The saturation field of the spin-(1, ½) Ising–Heisenberg bond-alternating chain with single-ion anisotropy

Each cell n ∈ ℤ has spins aₙ and bₙ of lengths 1 and ½ (ħ = 1), and

H = H₀ − h Sᶻ_total, with H₀ = Σₙ [−aₙ·bₙ + bᶻₙaᶻₙ₊₁ − 0.5 (aᶻₙ)²].

Bracket h_sat, the least h at which the polarized state is a ground state.

Bounds and percentage ranges are rounded outwards (lower ends down, upper ends up), sometimes with a tiny safety margin. Excesses come from the printed numbers.

The polarized state has ⟨H₀⟩ = −1/2 + 1/2 − 0.5 × 1 = −0.5 per cell. A magnon (one spin lowered by a step) of momentum k costs an eigenvalue of h + T, where the Hermitian matrix T has

T_aa = 0.5, T_bb = 0, T_ab = −0.5√2.

At every k, det(h + T) = (h + 1)(h − 0.5). The largest root in h is the same at every k (a flat band). Below it a magnon lowers the energy, so h_sat ≥ h₁ = 0.5.

For each spin let ν = s − Sᶻ and β = S⁺/√(2s). Then, summing the quadratic form over sites, H = const + β†(h + T)β + V, with

V = Σₙ [−ν(aₙ)ν(bₙ) + ν(bₙ)ν(aₙ₊₁) + (h − 0.5) ν(aₙ)(ν(aₙ) − 1)/2].

At h = 0.5, with |A|² = A†A, β†(h + T)β = Σₙ [(1/2) |a⁺ₙ − b⁺ₙ|²]. Magnons attract through ν(aₙ)ν(bₙ), so h₁ might not suffice.

N magnons that change H₀ by E prove h_sat ≥ −E/N. A site named twice is lowered twice. On Bloch sums of the magnon pairs a₁a₁, a₁b₁, a₁a₂ and a₁b₂ with momentum 0, H₀ changes by [[0, −0.5√2, 0, 0], [−0.5√2, −0.5, 0, 0], [0, 0, 1, −0.5√2], [0, 0, −0.5√2, 0.5]], with lowest level at most −0.9999, so h_sat ≥ 0.4999, not yet above h₁. Each row below limits the span from the first magnon to the last, in sites ordered a₁, b₁, a₂, …, which cramps the larger N.

N | greatest span | states | momentum | mean span | h_sat ≥ | above h₁?
2 | 48 | 97 | 0 | 39.7 | 0.49999 | no
3 | 24 | 600 | 0 | 1.0 | 0.66666 | yes
4 | 12 | 644 | 0 | 6.3 | 0.62499 | yes
5 | 8 | 404 | 0 | 5.6 | 0.59999 | yes
6 | 6 | 144 | 0 | 5.0 | 0.66666 | yes

The three magnons favour a₁a₁b₁ (100%).

From above, H is the sum of the translates of

K = −a₁·b₁ + bᶻ₁aᶻ₂ − (1/4) [(aᶻ₁)² + (aᶻ₂)²] − h[(1/2) (aᶻ₁ + aᶻ₂) + bᶻ₁],

whose polarized state lies below all its states with 1, 2, 3 and 4 magnons beyond h ≈ 0.500, 1.00000, 0.500 and 0.200 respectively (no larger number needs more than the highest of these), so h_sat ≤ 1.00001. Adding to K the best terms that cancel between translates gives 0.66667.

So 0.66666 ≤ h_sat ≤ 0.66667, which exceeds h₁ by 33.3 to 33.4%. The lower bound comes from the row with N = 3 and greatest span 24, and the upper from K with the best terms added, by separate certificates that are not printed.

With coupling g on (aᶻₙ)², and 2, 3 and 4 magnons kept within spans of only 32, 16 and 10 sites, which can understate or hide their binding:

g | h₁ | reached at | from 2 to 4 magnons | best upper bound on a₁…b₃
−0.25 | (−1 + √33)/8 ≈ 0.5931 | every k | 0.6666 (N = 3) | 0.6667
−0.75 | (−3 + √41)/8 ≈ 0.4254 | every k | 0.6666 (N = 3) | 0.6667
−1 | (−1 + √3)/2 ≈ 0.3660 | every k | 0.6666 (N = 3) | 0.6667
−1.5 | (−3 + √17)/4 ≈ 0.2808 | every k | 0.6666 (N = 3) | 0.6667
−2 | (−2 + √6)/2 ≈ 0.2247 | every k | 0.6666 (N = 3) | 0.6667